The one-dimensional exponential model of He₃³⁺

Three electrons on a continuous line repel by w(r) = exp(−r/3), in atomic units. Fixed nuclei of charges 2, 2 and 2 at x = −3, 0 and 3 attract each with v(x) = −2 exp(−|x + 3|/3) − 2 exp(−|x|/3) − 2 exp(−|x − 3|/3). E is the lowest doublet. Nuclear repulsion is not included.

Bounds, including those on v, orbital energies and Onsager's cost, are rounded outwards (lower ones down, upper ones up). Gaps and the percentage recovered come from the printed numbers.

Cutting the line at ±9 with Neumann conditions can only lower E, and v ≥ −0.407 outside. With one, two or three electrons out there, their repulsion dropped and the rest bounded as below, the energy is at least −5.387 − 0.407 = −5.794, −3.004 − 2 × 0.407 = −3.818 or −3 × 0.407 = −1.221. So a lower bound for |x| < 9 holds on the whole line, up to −5.794.

At the nuclei, v(0) = −2 exp(−1) − 2 − 2 exp(−1) = −3.472 and v(3) = −2 exp(−2) − 2 exp(−1) − 2 = −3.006. Inside the cuts, orbitals 1 to 6 have energies of at least −3.004, −2.639, −2.407, −1.976, −1.578, −1.236. Dropping w gives E ≥ −2 × 3.004 − 2.639 = −8.647.

Onsager: w is positive definite, so the three electrons with countercharges 0.8, 1.2 and 0.8 at −3, 0 and 3 have energy ≥ 0, self-terms included. In place of their repulsion, v becomes −1.2 exp(−|x + 3|/3) − 0.8 exp(−|x|/3) − 1.2 exp(−|x − 3|/3), at a cost of ½(3 + 0.8² + 1.2² + 0.8²)w(0) + 1.92w(3) + 0.64w(6) ≤ 3.653. The new levels inside the cuts give E ≥ −2 × 1.489 − 1.319 − 3.653 = −7.950, recovering 49% of w's effect (about 1.43).

A preliminary trial state gives E ≤ −7.21. Bazley's inequality w ≥ P[P(w + c)⁻¹P]⁻¹P − c holds for any projection P and shift c > 0. If P keeps the orbital products with energy under the cutoff −7.21 + 3c, all others stay at or above −7.21, and a finite matrix gives the bound. Projected singly, the pairs in the orbitals (1,1,2), even or odd under exchange, would trade means for harmonic means:
pair | number | ⟨w⟩ | 1/⟨1/(w + 0.2)⟩ − 0.2
(1,1) even | 1 | 0.686 | 0.635
(1,2) odd | 1.5 | 0.516 − 0.094 ≈ 0.422 | 0.383
(1,2) even | 0.5 | 0.516 + 0.094 ≈ 0.610 | 0.553
First order is about −8.647 + 0.686 + 1.5 × 0.422 + 0.5 × 0.610 ≈ −7.023. The cutoff −6.61 keeps 33 doublets and gives −7.218. The best trial state's main configurations in the first eight orbitals have these uncertified weights.
orbitals | energy | in that matrix's lowest state | in the best trial state
(1,1,2) | −2 × 3.004 − 2.639 = −8.647 | 0.7005 | 0.6953
(1,2,3) | −3.004 − 2.639 − 2.407 = −8.050 | 0.2255 | 0.2291
(1,1,4) | −2 × 3.004 − 1.976 = −7.984 | 0.0591 | 0.0592
(1,3,4) | −3.004 − 2.407 − 1.976 = −7.387 | 0.0084 | 0.0087
(1,2,5) | −3.004 − 2.639 − 1.578 = −7.221 | 0.0026 | 0.0026
(2,3,3) | −2.639 − 2 × 2.407 = −7.453 | 0.0020 | 0.0021
(1,1,6) | −2 × 3.004 − 1.236 = −7.244 | 0.0006 | 0.0006
all others | – | 0.0013 | 0.0024

Rayleigh–Ritz with walls at ±9 gives upper bounds, and gaps are relative to w's effect, 1.43.
c | cutoff | Neumann states | lower | upper | gap | time
0.2 | −6.61 | 33 | −7.2178 | −7.2143 | 0.24% | 90 ms
0.5 | −5.71 | 86 | −7.21671 | −7.21580 | 0.064% | 0.11 s
1 | −4.21 | 256 | −7.21631 | −7.21591 | 0.028% | 0.21 s
2 | −1.21 | 980 | −7.21611 | −7.21598 | 0.0091% | 1.2 s
So −7.21611 ≤ E ≤ −7.21598. The trial state has ⟨Σw⟩ ≈ 1.23 and largest natural occupations 1.893, 0.998, 0.105, 0.003, with 0.854, 1.292 and 0.854 electrons nearest to x = −3, 0 and 3.

Moving the three nuclei gives:
spacings | nuclear repulsion | that plus E
2, 2 | 8w(2) + 4w(4) = 5.1617 | [−3.37559, −3.37535]
2.5, 2.5 | 8w(2.5) + 4w(5) = 4.2323 | [−3.60128, −3.60098]
3, 3 | 8w(3) + 4w(6) = 3.484377 | [−3.73174, −3.73160]
3.5, 3.5 | 8w(3.5) + 4w(7) = 2.8791 | [−3.81462, −3.81437]
4.5, 4.5 | 8w(4.5) + 4w(9) = 1.9842 | [−3.93893, −3.93887]
The total falls at each step outwards.